Order of two Bloch levels at H in a body-centred cubic lattice with space group Ia3̄d

A particle in the infinite continuum has H = −∇² + V, with

V = 5 C₁
C₁ = sin 4x cos 3y sin z + sin 4x cos y sin 3z + cyclic

Lengths are in units of a/2π and energies of (2πħ/a)²/2m, for a cube of side a. Reciprocal vectors G = (h, j, l) have integer entries with h + j + l even, and |G|² = h² + j² + l².

At Bloch vector k = (1, 0, 0), sector A is even under (x, y, z) → (−y + π/2, −x + π/2, −z + π/2), and odd under (−x, y, z + π). Sector B is even under (−x, y, z + π), and odd under (z, −x, −y + π). Bound their lowest levels, E_A and E_B, and Δ = E_B − E_A. “+ cyclic” adds the two images, under x → y → z → x, of all the terms before it in its sum.

Bounds and percentage ranges are rounded outwards (lower limits down, upper ones up), and each term in a sum's upper bound is rounded up. Percentages and bounds on Δ come from the printed numbers.

Term by term V ≥ −(5×6) = −30, and subdividing the cell proves V ≥ v = −10.4.

Sector A has symmetrized waves of kinetic energy 1, 3, 5, …, of which twelve are needed.

function | kinetic energy t | mean square
f₁ = cos z + sin z | 1 | 1
f₂ = cos 3x sin y sin 3z + cos x sin 3y cos 3z | 19 | 1/4
f₃ = cos 3x sin y cos 3z + cos x sin 3y sin 3z | 19 | 1/4
f₄ = sin 4x cos y sin 2z − sin x sin 4y sin 2z | 21 | 1/4
f₅ = sin 4x cos y cos 2z + sin x sin 4y cos 2z | 21 | 1/4
f₆ = sin 4x cos 3y + sin 3x sin 4y | 25 | 1/2
f₇ = sin 4x cos 3y sin 2z + sin 3x sin 4y sin 2z | 29 | 1/4
f₈ = sin 4x cos 3y cos 2z − sin 3x sin 4y cos 2z | 29 | 1/4
f₉ = sin 4x cos y sin 4z + sin x sin 4y sin 4z | 33 | 1/4
f₁₀ = sin 4x cos y cos 4z − sin x sin 4y cos 4z | 33 | 1/4
f₁₁ = cos 3x sin y sin 5z − cos x sin 3y cos 5z | 35 | 1/4
f₁₂ = cos 3x sin y cos 5z − cos x sin 3y sin 5z | 35 | 1/4

C₁f₁ = (1/2) f₂ + (1/2) f₃ + (1/2) f₄ + (1/2) f₅ + (1/2) f₆ + (1/2) f₇ − (1/2) f₈ + (1/2) f₉ − (1/2) f₁₀ + (1/2) f₁₁ − (1/2) f₁₂
Vf₁ = 2.5 f₂ + 2.5 f₃ + 2.5 f₄ + 2.5 f₅ + 2.5 f₆ + 2.5 f₇ − 2.5 f₈ + 2.5 f₉ − 2.5 f₁₀ + 2.5 f₁₁ − 2.5 f₁₂

So f₁ has energy θ = 1, and squared couplings (after normalization) w₂ = 2.5²/4 = 1.5625, w₃ = 2.5²/4 = 1.5625, w₄ = 2.5²/4 = 1.5625, w₅ = 2.5²/4 = 1.5625, w₆ = 2.5²/2 = 3.125, w₇ = 2.5²/4 = 1.5625, w₈ = 2.5²/4 = 1.5625, w₉ = 2.5²/4 = 1.5625, w₁₀ = 2.5²/4 = 1.5625, w₁₁ = 2.5²/4 = 1.5625 and w₁₂ = 2.5²/4 = 1.5625. W = V − v is nonnegative with mean 10.4 in f₁, so Cauchy–Schwarz gives W ≥ |Wf₁⟩⟨Wf₁|/⟨f₁, Wf₁⟩ (Aronszajn). This rank-one term lifts the lowest level of −∇² + v from −9.4 to at least E, for any E between that and the next level, −7.4, at which Σ w/(t + v − E) ≤ 10.4²/(E + 9.4) − 10.4. At E = −7.41 the left side is 3.125/16.01 + 3.125/18.01 + 3.125/22.01 + 3.125/26.01 + 3.125/30.01 + 3.125/32.01 ≤ 0.196 + 0.174 + 0.142 + 0.121 + 0.105 + 0.098 = 0.836 and the right is at least 43.951, so E_A ≥ −7.41. V averages 0 in f₆, so f₁ + u f₆ has energy (1 + 2.5 u + 12.5 u²)/(1 + 0.5 u²), and u = −0.1 gives E_A ≤ 0.88.

Sector B starts at t = 3, 5, 9, …, of which eleven are needed.

function | t | mean square
g₁ = sin x sin y sin z | 3 | 1/8
g₂ = sin(3x + 2y) − sin(3x − 2y) + cyclic | 13 | 3
g₃ = cos 3x sin 2y cos 2z + cyclic | 17 | 3/8
g₄ = sin(4x + 3z) + sin(4x − 3z) + cyclic | 25 | 3
g₅ = sin(5x + 2y) − sin(5x − 2y) + cyclic | 29 | 3
g₆ = cos 4x cos 3y sin 2z + cyclic | 29 | 3/8
g₇ = sin 4x cos 2y cos 3z + cyclic | 29 | 3/8
g₈ = cos 5x sin 2y cos 2z + cyclic | 33 | 3/8
g₉ = sin(5x + 4y) − sin(5x − 4y) + cyclic | 41 | 3
g₁₀ = cos 5x sin 4y cos 2z + cyclic | 45 | 3/8
g₁₁ = cos 5x sin 2y cos 4z + cyclic | 45 | 3/8

C₁g₁ = −(1/16) g₂ + (1/4) g₃ + (1/16) g₄ + (1/16) g₅ − (1/8) g₆ − (1/8) g₇ − (1/4) g₈ − (1/16) g₉ + (1/8) g₁₀ + (1/8) g₁₁
Vg₁ = −0.3125 g₂ + 1.25 g₃ + 0.3125 g₄ + 0.3125 g₅ − 0.625 g₆ − 0.625 g₇ − 1.25 g₈ − 0.3125 g₉ + 0.625 g₁₀ + 0.625 g₁₁

Here θ = 3, and w₂ = 0.3125²×24 = 2.34375, w₃ = 1.25²×3 = 4.6875, w₄ = 0.3125²×24 = 2.34375, w₅ = 0.3125²×24 = 2.34375, w₆ = 0.625²×3 = 1.171875, w₇ = 0.625²×3 = 1.171875, w₈ = 1.25²×3 = 4.6875, w₉ = 0.3125²×24 = 2.34375, w₁₀ = 0.625²×3 = 1.171875 and w₁₁ = 0.625²×3 = 1.171875. Now W has mean 10.4, and E = −5.41 lies between −7.4 and −5.4. The sum is 2.34375/8.01 + 4.6875/12.01 + 2.34375/20.01 + 4.6875/24.01 + 4.6875/28.01 + 2.34375/36.01 + 2.34375/40.01 ≤ 0.293 + 0.391 + 0.118 + 0.196 + 0.168 + 0.066 + 0.059 = 1.291, against 10.4²/1.99 − 10.4 ≥ 43.951, so E_B ≥ −5.41. V averages 0 in g₃, so g₁ + u g₃ has energy (3 + 7.5 u + 51 u²)/(1 + 3 u²), and u = −0.087 gives E_B ≤ 2.68.

So far −6.29 ≤ Δ ≤ 10.09, which leaves the order open. Now let P project on a sector's n functions of least kinetic energy, listed above or not. Ritz's upper bound ignores the rest. Schur's lower bound keeps the couplings to them, but lowers V to −10.4 among them. Aronszajn's lowers W = V + 10.4 ≥ 0 to WP(PWP)⁻¹PW, and also bounds the second level, which Temple's inequality needs.

sector | n | Ritz (upper) | Schur | Aronszajn | Temple | (upper − best lower)/splitting | time
A | 1 | 1.00 | −7.41 | −7.41 | no bound | 484% | 4 ms
A | 5 | 1.00 | −1.57 | −1.46 | no bound | 142% | 6 ms
A | 12 | 1.00 | −0.32 | −0.16 | no bound | 67% | 8 ms
A | 30 | 0.69 | 0.03 | 0.08 | −8.58 | 35% | 15 ms
A | 74 | 0.2771 | 0.2671 | 0.2675 | −0.0121 | 0.55% | 44 ms
A | 165 | 0.2718 | 0.2684 | 0.2685 | 0.1464 | 0.19% | 0.2 s
B | 1 | 3.00 | −5.41 | −5.41 | no bound | 484% | 4 ms
B | 3 | 3.00 | 0.10 | 0.41 | no bound | 149% | 4 ms
B | 7 | 2.49 | 1.71 | 1.77 | −18.06 | 41% | 5 ms
B | 16 | 2.25 | 1.90 | 1.91 | −3.99 | 20% | 6 ms
B | 36 | 2.0154 | 2.0051 | 2.0054 | 1.6606 | 0.58% | 10 ms
B | 81 | 2.00760 | 2.00677 | 2.00678 | 1.96295 | 0.047% | 22 ms
B | 184 | 2.0068676 | 2.0068647 | 2.0068647 | 2.0065854 | 0.00017% | 79 ms

Hence 1.7350647 ≤ Δ ≤ 1.7383676, and A is lower. The table's percentages take the splitting as 1.73671615. Among all the levels at this k (uncertified), E_A is shared by bands 1 to 6.

First-order perturbation theory gives Δ = 2. Second order gives 1 − 3.125/18 − 3.125/20 − 3.125/24 − 3.125/28 − 3.125/32 − 3.125/34 ≈ 0.2388 for A, which is provably too low, by 1.7% to 2.0% of |Δ|. For B it gives 3 − 2.34375/10 − 4.6875/14 − 2.34375/22 − 4.6875/26 − 4.6875/30 − 2.34375/38 − 2.34375/42 ≈ 1.8702, which is provably too low, by about 7.9% of |Δ|.

Against E_B ≈ 2.007, at n = 7 the Ritz value, 2.481, is 0.474 too high and the Schur bound, 1.711, is 0.296 too low. The omitted part of the state has mean kinetic energy 32 and mean potential 1 (uncertified), where the bound assumes −10.4. Giving every omitted function the least of their kinetic energies, 19, makes the Schur bound 0.536, which multiplies its error by 5.0. Using the floor −30 instead makes the Schur bound −11.107, which multiplies its error by 44.